Overlapping pair projectors on a graph of eight sites and nine bonds

Each site has d states, and Pᵢⱼ projects two sites on the pair state (i,j) = Σₖ|kk⟩/√d. Enclose the lowest eigenvalue E₀ of
  (a) H = −P₁₂ − 2P₂₃ − P₂₄ − 2P₃₅ − 2P₄₅ − 2P₄₆ − 2P₅₇ − 2P₆₇ − 2P₇₈, with d = 5
  (b) H = −P₁₂ − P₂₃ − P₂₄ − P₃₅ − P₄₅ − P₄₆ − P₅₇ − P₆₇ − P₇₈, with d = 5
  (c) H = −P₁₂ − 2P₂₃ − 2P₂₄ − P₃₅ − 2P₄₅ − P₄₆ − 2P₅₇ − 2P₆₇ − P₇₈, with d = 3
  (d) H = −2P₁₂ − 4P₂₃ − 4P₂₄ − 2P₃₅ − P₄₅ − 2P₄₆ − 4P₅₇ − 4P₆₇ − 2P₇₈, with d = 5

Bounds, including intermediate ones, are rounded outwards (lower ones down, upper ones up). Percentages come from the rounded numbers as printed.

(a) Giving each term its own lowest eigenvalue, E₀ ≥ −16. Two projectors that share a site obey PP′P = P/d², so their ranges overlap by 1/d. Divide each bond's coupling into weights w for its two ends. Around one site, Σ wP is then at most the top eigenvalue of the Gram matrix with diagonal w and other entries √(ww′)/d. That matrix is diagonal plus rank one, so a number λ, no less than any w, is at least that eigenvalue if Σ w/(dλ − (d − 1)w) ≤ 1. Split −H into the left sides of
  P₁₂ + P₂₃ + (1/2)P₂₄ ≤ 1.26, as 1/2.3 + 1/2.3 + 0.5/4.3 ≤ 0.9859
  P₂₃ + P₃₅ ≤ 1.2, as 1/2 + 1/2 = 1
  (1/2)P₂₄ + P₄₅ + (3/2)P₄₆ ≤ 1.65, as 0.5/6.25 + 1/4.25 + 1.5/2.25 ≤ 0.9820
  P₃₅ + P₄₅ + (1/2)P₅₇ ≤ 1.26, as 1/2.3 + 1/2.3 + 0.5/4.3 ≤ 0.9859
  (1/2)P₄₆ + (1/2)P₆₇ ≤ 0.6, as 0.5/1 + 0.5/1 = 1
  (3/2)P₅₇ + (3/2)P₆₇ + 2P₇₈ ≤ 2.4, as 1.5/6 + 1.5/6 + 2/4 = 1
So E₀ ≥ −8.37.

For an upper bound, take 3a + b with a = (1,2)(3,5)(4,6)(7,8), b = (1,5)(2,3)(4,6)(7,8). Two such products, drawn together, form loops, and overlap by d^(loops − pairs). Pᵢⱼ multiplies that by 1 if i and j are an odd number of steps apart on a loop, by 1/d if an even number, and by 1/d² if on different loops. So
  ⟨a|H|a⟩ = −(7 + 9/25) = −184/25
  ⟨a|b⟩ = 1/5, ⟨a|H|b⟩ = −(1/5)(9 + 7/25) = −232/125
  ⟨b|H|b⟩ = −(6 + 10/25) = −32/5
and ⟨H⟩ = [9·(−184/25) + 6·(−232/125) − 32/5]/[9 + 6·(1/5) + 1] = −7.48.

Hence −8.37 ≤ E₀ ≤ −7.48, a gap of 13% of the trial energy's depth below the spectrum's mean (at −16/25).

(b) Term by term, E₀ ≥ −9. Split −H into the left sides of
  P₁₂ + (1/2)P₂₃ + (1/2)P₂₄ ≤ 1.09, as 1/1.45 + 0.5/3.45 + 0.5/3.45 ≤ 0.9796
  (1/2)P₂₃ + (1/2)P₃₅ ≤ 0.6, as 0.5/1 + 0.5/1 = 1
  (1/2)P₂₄ + (1/2)P₄₅ + P₄₆ ≤ 1.09, as 0.5/3.45 + 0.5/3.45 + 1/1.45 ≤ 0.9796
  (1/2)P₃₅ + (1/2)P₄₅ + (1/2)P₅₇ ≤ 0.7, as 0.5/1.5 + 0.5/1.5 + 0.5/1.5 = 1
  (1/2)P₅₇ + P₆₇ + P₇₈ ≤ 1.26, as 0.5/4.3 + 1/2.3 + 1/2.3 ≤ 0.9859
So E₀ ≥ −4.74.

For an upper bound, take 4a + b with a = (1,2)(3,5)(4,6)(7,8), b = (1,2)(3,5)(4,8)(6,7). So
  ⟨a|H|a⟩ = −(4 + 5/25) = −21/5
  ⟨a|b⟩ = 1/5, ⟨a|H|b⟩ = −(1/5)(5 + 4/25) = −129/125
  ⟨b|H|b⟩ = −(3 + 6/25) = −81/25
and ⟨H⟩ = [16·(−21/5) + 8·(−129/125) − 81/25]/[16 + 8·(1/5) + 1] = −3279/775 ≤ −4.2309.

Hence −4.74 ≤ E₀ ≤ −4.2309, a gap of 13% of the trial energy's depth below the spectrum's mean (at −9/25).

(c) Term by term, E₀ ≥ −14. Split −H into the left sides of
  P₁₂ + 2P₂₃ + (3/2)P₂₄ ≤ 2.62, as 1/5.86 + 2/3.86 + 1.5/4.86 ≤ 0.9975
  (1/2)P₂₄ + P₄₅ + P₄₆ ≤ 1.46, as 0.5/3.38 + 1/2.38 + 1/2.38 ≤ 0.9883
  P₃₅ + P₄₅ + (1/2)P₅₇ ≤ 1.46, as 1/2.38 + 1/2.38 + 0.5/3.38 ≤ 0.9883
  (3/2)P₅₇ + 2P₆₇ + P₇₈ ≤ 2.62, as 1.5/4.86 + 2/3.86 + 1/5.86 ≤ 0.9975
So E₀ ≥ −8.16.

For an upper bound, take 2a + b + c with a = (1,8)(2,3)(4,5)(6,7), b = (1,8)(2,3)(4,6)(5,7), c = (1,8)(2,4)(3,5)(6,7). So
  ⟨a|H|a⟩ = −(6 + 8/9) = −62/9
  ⟨a|b⟩ = 1/3, ⟨a|H|b⟩ = −(1/3)(9 + 5/9) = −86/27
  ⟨a|c⟩ = 1/3, ⟨a|H|c⟩ = −(1/3)(9 + 5/9) = −86/27
  ⟨b|H|b⟩ = −(5 + 9/9) = −6
  ⟨b|c⟩ = 1/9, ⟨b|H|c⟩ = −(1/9)(12 + 2/9) = −110/81
  ⟨c|H|c⟩ = −(5 + 9/9) = −6
and ⟨H⟩ = [4·(−62/9) + 4·(−86/27) + 4·(−86/27) − 6 + 2·(−110/81) − 6]/[4 + 4·(1/3) + 4·(1/3) + 1 + 2·(1/9) + 1] = −343/45 ≤ −7.6222.

Hence −8.16 ≤ E₀ ≤ −7.6222, a gap of 8.9% of the trial energy's depth below the spectrum's mean (at −14/9). Numerically (uncertified) E₀ ≈ −7.8599, so the lower bound has 56% of the slack.

(d) Term by term, E₀ ≥ −25. Split −H into the left sides of
  2P₁₂ + 3P₂₃ + 3P₂₄ ≤ 3.86, as 2/11.3 + 3/7.3 + 3/7.3 ≤ 0.9990
  P₂₃ + P₃₅ ≤ 1.2, as 1/2 + 1/2 = 1
  P₂₄ + (1/2)P₄₅ + P₄₆ ≤ 1.26, as 1/2.3 + 0.5/4.3 + 1/2.3 ≤ 0.9859
  P₃₅ + (1/2)P₄₅ + P₅₇ ≤ 1.26, as 1/2.3 + 0.5/4.3 + 1/2.3 ≤ 0.9859
  P₄₆ + P₆₇ ≤ 1.2, as 1/2 + 1/2 = 1
  3P₅₇ + 3P₆₇ + 2P₇₈ ≤ 3.86, as 3/7.3 + 3/7.3 + 2/11.3 ≤ 0.9990
So E₀ ≥ −12.64.

For an upper bound, take a + b + c with a = (1,8)(2,3)(4,6)(5,7), b = (1,8)(2,3)(4,5)(6,7), c = (1,8)(2,4)(3,5)(6,7). So
  ⟨a|H|a⟩ = −(10 + 15/25) = −53/5
  ⟨a|b⟩ = 1/5, ⟨a|H|b⟩ = −(1/5)(15 + 10/25) = −77/25
  ⟨a|c⟩ = 1/25, ⟨a|H|c⟩ = −(1/25)(21 + 4/25) = −529/625
  ⟨b|H|b⟩ = −(9 + 16/25) = −241/25
  ⟨b|c⟩ = 1/5, ⟨b|H|c⟩ = −(1/5)(15 + 10/25) = −77/25
  ⟨c|H|c⟩ = −(10 + 15/25) = −53/5
and ⟨H⟩ = [−53/5 + 2·(−77/25) + 2·(−529/625) − 241/25 + 2·(−77/25) − 53/5]/[1 + 2·(1/5) + 2·(1/25) + 1 + 2·(1/5) + 1] = −11.56.

Hence −12.64 ≤ E₀ ≤ −11.56, a gap of 10% of the trial energy's depth below the spectrum's mean (at −1).